Counting the bound states of the well e^(−3r) (1 + e^(−r))²

In the continuum in three dimensions, H = −∇² + V(r) (ħ = 1, mass ½), with V(r) = −300e^(−3r) (1 + e^(−r))². For E = 0, −100 and −300, limit the number N(ℓ) of levels below E with angular momentum ℓ, and the total Σ(2ℓ + 1)N(ℓ).

Limits and their constants are rounded outwards to the digits shown (lower ones down, upper ones up), before being turned into whole counts. The tables' limits and the percentages come from the printed numbers.

In t = ln r, N(ℓ) counts the levels of −d²/dt² − q below −λ², where λ = ℓ + ½ and q = r²(E − V). At E = 0, q = 300r²(1 + 2e^(−r) + e^(−2r))e^(−3r), which peaks at r ≈ 0.53. As q ≤ 43.38 ≤ 7.5², only ℓ ≤ 6 can count (Hardy). Each nodal interval needs its own share of ∫q₊^p dt, where q₊ = max(q, 0) (Bargmann for p = 1, otherwise Glaser–Martin–Grosse–Thirring):
∫q₊ dt = 497/6 ≈ 82.833, times 1/2, gives N ≤ 41.42/λ
∫q₊² dt ≈ 2490.5, times 3/16, gives N ≤ 467.0/λ³
∫q₊⁴ dt ≈ 3279500, times 945/8192, gives N ≤ 378400/λ⁷
∫√q₊ dt ≈ 18.475, times 2/π, gives N ≤ 11.77, as V is monotonic (Calogero–Cohn)
Solvable wells in t, with y ∝ r^b, give both limits. Pöschl and Teller's c + Ay/(1 + y)² has ⌈(√(A + b²/4) − 2√(λ² − c))/b − ½⌉ levels. A negative count means none. Interval arithmetic proves:
(a) Aimed at ℓ = 4, y = (r/0.5)^(5/4) allows q ≥ −46.46 + 352y/(1 + y)², so N ≥ ⌈14.517 − 8√(λ² + 46.46)/5⌉.
(b) Aimed at ℓ = 0, y = (r/0.42)² allows q ≥ −3.08 + 160y/(1 + y)², so N ≥ ⌈5.844 − √(λ² + 3.08)⌉.
(c) Aimed at ℓ = 4, y = (r/0.51)² allows q ≤ 3.17 + 164y/(1 + y)², so N ≤ ⌈5.923 − √(λ² − 3.17)⌉ for λ² > 3.17.
(d) Aimed at ℓ = 0, y = (r/0.44)² allows q ≤ 0.02 + 208y/(1 + y)², so N ≤ ⌈6.729 − √(λ² − 0.02)⌉.
The table has the three integral limits that depend on λ, which are to be rounded down, and the lettered ones, which are to be rounded up. Then come the range that all the limits prove, Calogero and Cohn's included, and the true N from a validated node count.
ℓ | p=1 | p=2 | p=4 | (a) | (b) | (c) | (d) | proved | N
0 | 82.9 | 3740 | 48500000 | 3.58 | 4.01 | none | 6.25 | 5–7 | 6
1 | 27.7 | 139 | 22200 | 3.35 | 3.53 | none | 5.24 | 4–6 | 5
2 | 16.6 | 29.9 | 620 | 2.90 | 2.78 | 4.17 | 4.24 | 3–5 | 4
3 | 11.9 | 10.9 | 58.9 | 2.25 | 1.92 | 2.91 | 3.24 | 3 | 3
4 | 9.21 | 5.13 | 10.2 | 1.44 | 1.01 | 1.80 | 2.24 | 2 | 2
5 | 7.54 | 2.81 | 2.49 | 0.50 | 0.07 | 0.72 | 1.24 | 1 | 1
6 | 6.38 | 1.71 | 0.78 | −0.56 | −0.89 | −0.32 | 0.24 | 0 | 0
The total, 91, is bracketed by 5 + 12 + 15 + 21 + 18 + 11 = 82 and 7 + 18 + 25 + 21 + 18 + 11 = 100. For ℓ ≤ 6, Bargmann alone allows 556, and all the integrals 236. Numerically, as λ rises from ½, N drops at λ ≈ 0.659, 1.899, 3.031, 4.099, 5.123 and 6.114. These have Σλ ≈ 20.925 and Σλ³ ≈ 466.85, which are 51% and 99.97% of their Lieb–Thirring limits, 41.42 and 467.0.

At E = −100, q = 100r²(−1 + 3e^(−3r) + 6e^(−4r) + 3e^(−5r)), which peaks at r ≈ 0.35 and vanishes at 0.647. As q ≤ 25.13 ≤ 5.5², only ℓ ≤ 4 can count. The integrals are about 35.715, 625.56, 278060 and 10.485, so N ≤ 17.86/λ, 117.3/λ³, 32080/λ⁷ and 6.68.
Morse's c + A(2y − y²) has ⌈(√A − √(λ² − c))/|b| − ½⌉ levels.
(a) Aimed at ℓ = 3, y = r/0.35 allows q ≥ −13.24 + 38(2y − y²), so N ≥ ⌈5.664 − √(λ² + 13.24)⌉.
(b) Aimed at ℓ = 0, y = (r/0.37)^(5/4) allows q ≥ −1.9 + 25(2y − y²), so N ≥ ⌈3.500 − 4√(λ² + 1.9)/5⌉.
(c) Aimed at ℓ = 3, y = (r/0.32)³ allows q ≤ 5.75 + 84y/(1 + y)², so N ≤ ⌈2.596 − 2√(λ² − 5.75)/3⌉ for λ² > 5.75.
(d) Aimed at ℓ = 0, y = (r/0.31)² allows q ≤ 0.01 + 104y/(1 + y)², so N ≤ ⌈4.624 − √(λ² − 0.01)⌉.
ℓ | p=1 | p=2 | p=4 | (a) | (b) | (c) | (d) | proved | N
0 | 35.8 | 939 | 4110000 | 1.99 | 2.32 | none | 4.14 | 3–5 | 3
1 | 11.91 | 34.8 | 1880 | 1.72 | 1.87 | none | 3.13 | 2–4 | 2
2 | 7.15 | 7.51 | 52.6 | 1.24 | 1.21 | 2.13 | 2.13 | 2–3 | 2
3 | 5.11 | 2.74 | 4.99 | 0.61 | 0.49 | 0.90 | 1.13 | 1 | 1
4 | 3.97 | 1.29 | 0.86 | −0.13 | −0.27 | 0.06 | 0.13 | 0 | 0
The total, 26, is bracketed by 3 + 6 + 10 + 7 = 26 and 5 + 12 + 15 + 7 = 39.

At E = −300, q = 300r²(−1 + e^(−3r) + 2e^(−4r) + e^(−5r)), which peaks at r ≈ 0.21 and vanishes at 0.354. As q ≤ 9.88 ≤ 3.5², only ℓ ≤ 2 can count. The integrals are about 12.622, 85.674, 5835.0 and 6.0302, so N ≤ 6.311/λ, 16.07/λ³, 673.2/λ⁷ and 3.84.
(a) Aimed at ℓ = 0, y = (r/0.21)^(3/2) allows q ≥ −0.45 + 9.8(2y − y²), so N ≥ ⌈1.586 − 2√(λ² + 0.45)/3⌉.
(b) Aimed at ℓ = 2, y = (r/0.2)³ allows q ≤ 1.87 + 33.2y/(1 + y)², so N ≤ ⌈1.485 − 2√(λ² − 1.87)/3⌉ for λ² > 1.87.
(c) Aimed at ℓ = 0, y = (r/0.17)^(5/2) allows q ≤ 0.11 + 48y/(1 + y)², so N ≤ ⌈2.317 − 4√(λ² − 0.11)/5⌉.
ℓ | p=1 | p=2 | p=4 | (a) | (b) | (c) | proved | N
0 | 12.7 | 129 | 86200 | 1.02 | none | 2.02 | 2–3 | 2
1 | 4.21 | 4.77 | 39.5 | 0.49 | 1.08 | 1.15 | 1–2 | 1
2 | 2.53 | 1.03 | 1.11 | −0.14 | 0.09 | 0.34 | 0–1 | 0
The total, 5, is bracketed by 2 + 3 = 5 and 3 + 6 + 5 = 14.